Temple's bound for the bare nuclei of CH₃⁻ with one electron, CH₃⁸⁺

Nucleus 1 (charge 6) is at (0,0,0); nuclei 2–4 (charge 1) are at height z = −0.7, 1.95 from the z axis, at azimuths 0°, 120° and 240°. They are held fixed. An electron in ℝ³, at distances r₁, …, r₄ from them, has H = −½Δ − 6/r₁ − 1/r₂ − 1/r₃ − 1/r₄ in atomic units. We enclose its ground energy E from a trial function's mean ⟨H⟩ and variance σ².

Bounds are rounded outwards (lower ones down, upper ones up), and gaps come from the printed numbers. Each basis's ⟨H⟩ and Eckart's numerator are rounded up, and ρ and Eckart's denominator down.

The point group C₃v makes the sites within {2–4} equivalent. The distances, which the sums use unrounded, are
site | to 1 | to 2 | to 3 | to 4 | others' charge/distance, summed | ⟨H⟩ in its 1s orbital
1 | 0 | 2.07 | 2.07 | 2.07 | 1.45 | −19.4
2 | 2.07 | 0 | 3.38 | 3.38 | 3.49 | −3.84

The ground state has no node, so the group leaves it unchanged, and all trial functions below are invariant too. If ρ is at most the next level of that symmetry, then ⟨(H−E)(H−ρ)⟩ ≥ 0, so E ≥ ⟨H⟩ − σ²/(ρ − ⟨H⟩) once ⟨H⟩ < ρ. Birman–Schwinger with N Sturmian shells on each of the 4 sites and a bounded tail certifies these floors under the first three such levels:
N | lowest | second | third | time
2 | −24.6 | −8.02 | −8.01 | 10 ms
4 | −21.8 | −6.70 | −6.51 | 9 ms
6 | −20.7 | −6.40 | −6.07 | 20 ms
8 | −20.2 | −6.26 | −5.95 | 40 ms
12 | −19.8 | −6.14 | −5.88 | 0.2 s
17 | −19.58 | −6.092 | −5.843 | 2.7 s
So take ρ = −6.1.

As a first trial function u, add up
2e^(−3r₁²) + 10e^(−15r₁²) + 8e^(−100r₁²).
With T = −½Δ and V = T − H, normalized u has ⟨T⟩ = 17.4, ⟨V⟩ = 36.6, ‖Tu‖² = 1105.7, 2⟨Tu,Vu⟩ = 2892.5 and ⟨V²⟩ = 2458.6. So ⟨H⟩ is in [−19.3, −19.2] and σ² = ‖Hu‖² − ⟨H⟩² ≈ 1105.7 − 2892.5 + 2458.6 − 369.8, from unrounded integrals, is at most 302, which gives E ≥ −19.3 − 302/13.1 ≥ −42.4.

Now give each site Gaussians with exponents 0.8×2.5ʲ, j = 0–31 for s, 1–10 for p, 1–6 for d and 2–4 for f, and keep their combinations of that symmetry; the interval integrals take 1.6 s. Temple uses the Ritz vector, and Lehmann's bound is Temple's maximized over the basis, which grows in j or in angular momentum, whichever gives the smaller σ². The split is the percentage of σ² within 0.02 of a site, from 0.02 to 0.2, and beyond 0.2 (uncertified).
basis | size | ⟨H⟩ | σ² ≤ | split | Temple | Lehmann | its gap/(−E)
s, j≤3 | 8 | −17.70 | 320 | 38/54/8 | −45.3 | −20.7 | 15%
s, j≤6 | 14 | −19.39 | 243 | 87/13/<1 | −37.7 | −20.7 | 6.7%
s, j≤10 | 22 | −19.447 | 48.9 | 99/1/<1 | −23.12 | −20.38 | 4.8%
s, j≤15 | 32 | −19.447 | 5.13 | 100/<1/<1 | −19.84 | −19.74 | 1.5%
s, j≤20 | 42 | −19.4479 | 0.527 | 99/<1/1 | −19.488 | −19.486 | 0.20%
s, j≤25 | 52 | −19.44796 | 0.0581 | 91/1/8 | −19.4524 | −19.4523 | 0.022%
s, j≤31 | 64 | −19.447963 | 0.00900 | 40/8/52 | −19.44864 | −19.44860 | 0.0033%
sp, j≤31 | 94 | −19.448059 | 0.00746 | 48/8/44 | −19.44862 | −19.44858 | 0.0027%
spd, j≤31 | 118 | −19.448061 | 0.00740 | 49/8/43 | −19.44862 | −19.44858 | 0.0027%
spdf, j≤31 | 136 | −19.448062 | 0.00739 | 49/8/43 | −19.44862 | −19.44858 | 0.0027%
In the last row Temple's bound is 0.00739/13.3 ≈ 0.00056 under ⟨H⟩, and beats the Sturmian floor −19.58.

Raising the top exponent from 745058 to 7.3×10⁷ divides σ² by 9.7 and lifts Temple's bound by 0.35, while the unrounded ⟨H⟩ moves by 3×10⁻⁷. In the row s, j≤3, Lehmann's vector cuts Temple's error, measured from −19.448062, 21-fold although only 14% of it is the wanted state; 74% is the last row's second Ritz state, at −6.00.

Leaving out some of the 136 functions moves the two unrounded bounds as follows:
left out | ⟨H⟩ rises by | Lehmann falls by
j>10 | 0.00024 | 0.80
exponents up to 2 | 0.020 | 0.0040
p | 9.6×10⁻⁵ | 1.9×10⁻⁵
d | 1.9×10⁻⁶ | 1.5×10⁻⁶
f | 5.9×10⁻⁷ | 4.6×10⁻⁷
those on {1} | 15 | no bound is left
those on {2–4} | 8.7×10⁻⁷ | 5.1×10⁻⁷

With ρ = −8.02 from N = 2, Temple's last gap would be 0.00065 in place of 0.00056. Lehmann's method with two levels under ρ = −5.85 gives E ≥ −19.44857. Its floor for the second level of this symmetry is no better than the Sturmian one, which, with the second Ritz value, puts that level in [−6.092, −5.995], which is [13.356, 13.454] above E. By Eckart's inequality, at most (⟨H⟩ − E)/(ρ − E) ≤ 0.00051/13.3 ≤ 3.9×10⁻⁵ of the last Ritz vector's squared norm lies outside the true state. Altogether −19.44857 ≤ E ≤ −19.448062.